A ground-state bootstrap for a spin-½ chain with XXX, XXZ, ZXX, XYY and YYX terms

Each site n ∈ ℤ has a spin ½, with Pauli matrices Xₙ, Yₙ, Zₙ, and

H = Σₙ [XₙXₙ₊₁Xₙ₊₂ + 0.25 (XₙXₙ₊₁Zₙ₊₂ + ZₙXₙ₊₁Xₙ₊₂) + 1.5 (XₙYₙ₊₁Yₙ₊₂ + YₙYₙ₊₁Xₙ₊₂)].

Without a trial state, bound ⟨YₙYₙ₊₁Xₙ₊₂⟩ and the energy per site, e, in every translation-invariant ground state.

Bounds are rounded outwards (lower ones down, upper ones up). Widths and percentages come from the printed bounds.

A ground state is stationary and no local operator A can lower its energy, so ⟨[H, A]⟩ = 0 and ⟨A†[H, A]⟩ ≥ 0. Here

[H, Xₙ] = 2i(0.25Xₙ₋₂Xₙ₋₁Yₙ − 1.5Xₙ₋₂Yₙ₋₁Zₙ − 1.5Xₙ₋₁ZₙYₙ₊₁ − 1.5Yₙ₋₁ZₙXₙ₊₁ + 0.25YₙXₙ₊₁Xₙ₊₂ − 1.5ZₙYₙ₊₁Xₙ₊₂),
[H, Yₙ] = 2i(−0.25Xₙ₋₂Xₙ₋₁Xₙ + Xₙ₋₂Xₙ₋₁Zₙ + 1.5Yₙ₋₂Yₙ₋₁Zₙ + 0.25Zₙ₋₂Xₙ₋₁Zₙ + Xₙ₋₁ZₙXₙ₊₁ + 0.25Xₙ₋₁ZₙZₙ₊₁ + 0.25Zₙ₋₁ZₙXₙ₊₁ − 0.25XₙXₙ₊₁Xₙ₊₂ + ZₙXₙ₊₁Xₙ₊₂ + 0.25ZₙXₙ₊₁Zₙ₊₂ + 1.5ZₙYₙ₊₁Yₙ₊₂),
[H, Zₙ] = 2i(−Xₙ₋₂Xₙ₋₁Yₙ + 1.5Xₙ₋₂Yₙ₋₁Xₙ − 1.5Yₙ₋₂Yₙ₋₁Yₙ − 0.25Zₙ₋₂Xₙ₋₁Yₙ + 1.5Xₙ₋₁XₙYₙ₊₁ − Xₙ₋₁YₙXₙ₊₁ − 0.25Xₙ₋₁YₙZₙ₊₁ + 1.5Yₙ₋₁XₙXₙ₊₁ − 0.25Zₙ₋₁YₙXₙ₊₁ + 1.5XₙYₙ₊₁Xₙ₊₂ − YₙXₙ₊₁Xₙ₊₂ − 0.25YₙXₙ₊₁Zₙ₊₂ − 1.5YₙYₙ₊₁Yₙ₊₂).

A semidefinite program over locally translation-invariant density matrices on four spins gives only ⟨YₙYₙ₊₁Xₙ₊₂⟩ ≤ 0.708. Each line adds one equation, or the real part of one inequality, rescaled and with its strings translated to the origin. It was picked for its gain and brevity, from up to 12 violated ones tried at that step. Its value at the previous optimum and the program's new bound follow.
- A = Y₁Z₂: ⟨8X₁X₂X₃ + 3X₁X₂Z₃ + 12X₁Y₂Y₃ + 24Y₁Y₂X₃ + Z₁X₂X₃⟩ ≤ 0 (was 16.97), and now ⟨YₙYₙ₊₁Xₙ₊₂⟩ ≤ 0.437.
- A = X₁X₂ + 3Z₁X₂: ⟨102X₁X₂X₃ − X₁X₂Z₃ + 66X₁Y₂Y₃ − 12X₁Z₂X₃ + 3X₁Z₂Z₃ + 174Y₁Y₂X₃ − 18Y₁Y₂Z₃ + 17Z₁X₂X₃ − 6Z₁X₂Z₃ + 18Z₁Y₂Y₃ − 3Z₁Z₂X₃⟩ ≤ 0 (was 16.31), and now ⟨YₙYₙ₊₁Xₙ₊₂⟩ ≤ 0.417.
- A = X₁ − 3iY₁Z₂: ⟨14X₁X₂Z₃ + 60X₁Y₂Y₃ + 18Y₁X₂Y₃ + 114Y₁Y₂X₃ + 5Z₁X₂X₃ + 3X₁X₂Z₄⟩ ≤ 0 (was 7.24), and now ⟨YₙYₙ₊₁Xₙ₊₂⟩ ≤ 0.393.
- A = Y₁Y₂ − 3Z₁X₂: ⟨116X₁X₂X₃ + 11X₁X₂Z₃ + 66X₁Y₂Y₃ + 174Y₁Y₂X₃ + 36Y₁Z₂Y₃ + 29Z₁X₂X₃ − 24X₁X₂Z₄ − 36Y₁Y₂Z₄ − 6Z₁X₂Z₄ − 6X₁X₃X₄⟩ ≤ 0 (was 19.14), and now ⟨YₙYₙ₊₁Xₙ₊₂⟩ ≤ 0.387.

Starting afresh from e ≤ 2.465:
- A = X₁ + 2iY₁Z₂: ⟨80X₁X₂X₃ + 13X₁X₂Z₃ + 60X₁Y₂Y₃ − 24Y₁X₂Y₃ + 108Y₁Y₂X₃ + 5Z₁X₂X₃ − 4X₁X₂Z₄⟩ ≤ 0 (was 158.34), and now e ≤ 0.629.
- A = X₂ − 3iZ₁Y₂: ⟨5X₁X₂Z₃ + 114X₁Y₂Y₃ + 18Y₁X₂Y₃ + 60Y₁Y₂X₃ + 14Z₁X₂X₃ + 3Z₁X₃X₄⟩ ≤ 0 (was 74.92), and now e ≤ 0.238.
- A = Y₁ + iX₁Z₂: ⟨12X₁X₂X₃ + 3X₁X₂Z₃ + 8X₁Y₂Y₃ + 6Y₁X₂Y₃ + 2Y₁Y₂X₃ − Y₁Y₂Z₃ + 2Z₁X₂X₃ − Z₁Y₂Y₃ + X₁X₂Z₄⟩ ≤ 0 (was 10.54), and now e ≤ 0.084.
No short condition was found that clearly improves ⟨YₙYₙ₊₁Xₙ₊₂⟩ ≥ −0.708.

The state may be averaged over complex conjugation and over the Pauli strings that commute with H, which settles many equations. With the remaining ones that fit the window (for single strings A within it), and the inequalities of all A on k adjacent spins, the bounds are as follows. Widths are those of e, relative to the estimate |e| ≈ 2.14608 from the trial state below.

spins | k | equations | ⟨YₙYₙ₊₁Xₙ₊₂⟩ | e | width / |e| | time
3 | 1 | 1 | −1 to 1 | −4.021 to 0.001 | 187% | 0.06 s
4 | 2 | 5 | −0.708 to 0.352 | −2.457 to 0.001 | 115% | 0.1 s
5 | 3 | 22 | −0.578 to −0.028 | −2.449 to −0.816 | 76% | 2 s
6 | 3 | 92 | −0.572 to −0.064 | −2.449 to −0.823 | 76% | 21 s

A matrix-product state of bond dimension 32 has ⟨YₙYₙ₊₁Xₙ₊₂⟩ = −0.4768 and proves e ≤ −2.14608. On five spins:

conditions | ⟨YₙYₙ₊₁Xₙ₊₂⟩
equations only | −0.578 to 0.578
equations, k = 1 | −0.578 to 0.577
equations, k = 2 | −0.578 to 0.311
equations, k = 3 | −0.578 to −0.028
e ≤ −2.14608 only | −0.578 to −0.391
equations, k = 3, e ≤ −2.14608 | −0.577 to −0.400

The interval from commutators, of width 0.550, is 2.9 times wider than the one from the trial energy, of width 0.187. On five spins positivity alone gives e ≥ −2.449, and commutators add nothing to these digits. Without a trial state, the best bounds are −0.572 ≤ ⟨YₙYₙ₊₁Xₙ₊₂⟩ ≤ −0.064 and −2.449 ≤ e ≤ −0.823. They come from the first table's row for six spins. The programs' certificates are not printed.